Closed-form bounds for a C₂₂H₁₆ hydrocarbon with four hexagons in the Hubbard model

The molecule is C₂₂H₁₆, with the SMILES C=Cc1cc(-c2ccccc2)c2c(ccc3ccccc32)c1. Its 22 carbons, numbered in that order, have one π orbital each, and the 25 bonds are 1–2–…–11, 12–13–…–21, 3–22, 5–12, 6–11, 12–21, 13–22 and 16–21. The Hamiltonian is H = −t Σ hᵢⱼ + U Σ nᵢ↑nᵢ↓, where hᵢⱼ = Σσ (c†ᵢσ cⱼσ + h.c.) hops along a bond. Here t = 1 and U = 4, so energies are in units of t.

We bracket E₀, the lowest energy of this finite lattice model with 22 π electrons, from the bond graph and its spectrum. Working figures are rounded, while bounds come from interval arithmetic.

Bounds are rounded outwards (lower ones down, upper ones up), and working figures to the nearest. Gaps and percentages come from the printed bounds, and a percentage after “at least” is rounded down.

The graph is bipartite, with the 11 atoms 1, 3, 5, 7, 9, 11, 13, 15, 17, 19 and 21 on one sublattice and 11 on the other, so by Lieb's theorem the ground state has spin 0. Its adjacency matrix A has no zero eigenvalues, and the eigenvalues are ±x, where y = x² solves y¹¹ − 25y¹⁰ + 265y⁹ − … − 100 = 0. So x = 2.5104, 2.1572, 1.9904, 1.6180, 1.5302, 1.2488, 1.0995, 1, 0.8307, 0.6180 and 0.5315. Dropping the repulsion gives E₀ ≥ −2Σx ≥ −30.270.

Langer and Mattis's bound splits H − 22 by spin, into two copies of Tσ + Σsᵢ(nᵢσ − ½), where Tσ is one spin's hopping and sᵢ = 2nᵢ,−σ − 1 = ±1 is conserved. With s the diagonal matrix of those signs, each is at least −½tr√(A² + 1 − (As + sA)). Changing sign on one sublattice reverses only the last term, so by concavity it can be dropped:
E₀ ≥ 22 − tr√(A² + 1) ≈ 22 − 2(2.7022 + 2.3777 + 2.2275 + 1.9021 + 1.8280 + 1.5998 + 1.4862 + 1.4142 + 1.3000 + 1.1756 + 1.1325) = −16.2916, and the certified bound is E₀ ≥ −16.292.

Counting closed walks avoids the eigenvalues. From tr A² = 50, Jensen's inequality gives E₀ ≥ 22 − 22√(25/11 + 1) ≥ −17.800. The graph has 25 bonds, 35 two-bond paths, 50 three-bond paths, seven three-armed stars and four 6-cycles, so tr A⁴ = 2×25 + 4×35 = 190 and tr A⁶ = 2×25 + 12×35 + 6×50 + 12×7 + 12×4 = 902. The Gauss rule with these moments of y = x² has nodes at the roots of 70y² − 431y + 375, 1.04868 and 5.10846, with weights 15.36688 and 6.63312. It can only overestimate √(y + 1), whose fourth derivative is negative, so E₀ ≥ −16.389, which recovers 94% of the 1.508 that Jensen lost.

For upper bounds, let the two spins fill the negative levels of −A with opposite staggered potentials ±Δ. At Δ = 1.5, with ω = √(x² + Δ²), each eigenvalue ±x contributes −x²/ω to the hopping energy and Δ/ω to the total staggered moment.

x | eigenvalues | ω | x²/ω | Δ/ω
2.5104 | 2 | 2.9244 | 2.1550 | 0.5129
2.1572 | 2 | 2.6275 | 1.7711 | 0.5709
1.9904 | 2 | 2.4923 | 1.5896 | 0.6019
1.6180 | 2 | 2.2063 | 1.1866 | 0.6799
1.5302 | 2 | 2.1428 | 1.0927 | 0.7000
1.2488 | 2 | 1.9518 | 0.7990 | 0.7685
1.0995 | 2 | 1.8598 | 0.6500 | 0.8065
1.0000 | 2 | 1.8028 | 0.5547 | 0.8320
0.8307 | 2 | 1.7147 | 0.4024 | 0.8748
0.6180 | 2 | 1.6223 | 0.2354 | 0.9246
0.5315 | 2 | 1.5914 | 0.1775 | 0.9426

The hopping energy is −21.2280, and the moment per atom is m = 0.74678. Each atom's double occupancy is (1 − mᵢ²)/4, and uneven moments only lower the total, so this spin-density wave's repulsion is at most 22(1 − m²) ≈ 9.7310, and E₀ ≤ −11.497. A self-consistent unrestricted determinant reaches −11.541, with |n↑ − n↓| = 0.87 (1), 0.78 (22), 0.77 (2, 4, 14, 15, 17), 0.76 (7, 8, 9, 10, 11, 18, 19, 20), 0.68 (5, 6, 12) and 0.67 (3, 13, 16, 21) on the atoms in brackets.

A product of singlets puts the six-electron ground state on the hexagons {3, 4, 5, 12, 13, 22}, {6, 7, 8, 9, 10, 11} and {16, 17, 18, 19, 20, 21} (at most −3.6687 each) and the two-electron one on 1–2 and 14–15 (2 − √8 = −0.8284 each). The other five bonds average to zero, so E₀ ≤ −12.662.

With the product of singlets, −16.292 ≤ E₀ ≤ −12.662, a gap of 29% of that state's binding energy from separate atoms. A matrix-product state of bond dimension 200 reaches −14.209, so at least 42% of that gap is on the upper side. The ground state is also a trial state at any other U′, with energy E₀ + (U′ − 4)D, where D = Σ⟨nᵢ↑nᵢ↓⟩. Langer and Mattis's bound is −23.367 at U′ = 1.5 and −10.069 at U′ = 8.5, so (−10.069 + 14.209)/4.5 ≤ D ≤ (−14.209 + 23.367)/2.5. The mean double occupancy D/22 therefore lies between 0.041 and 0.167.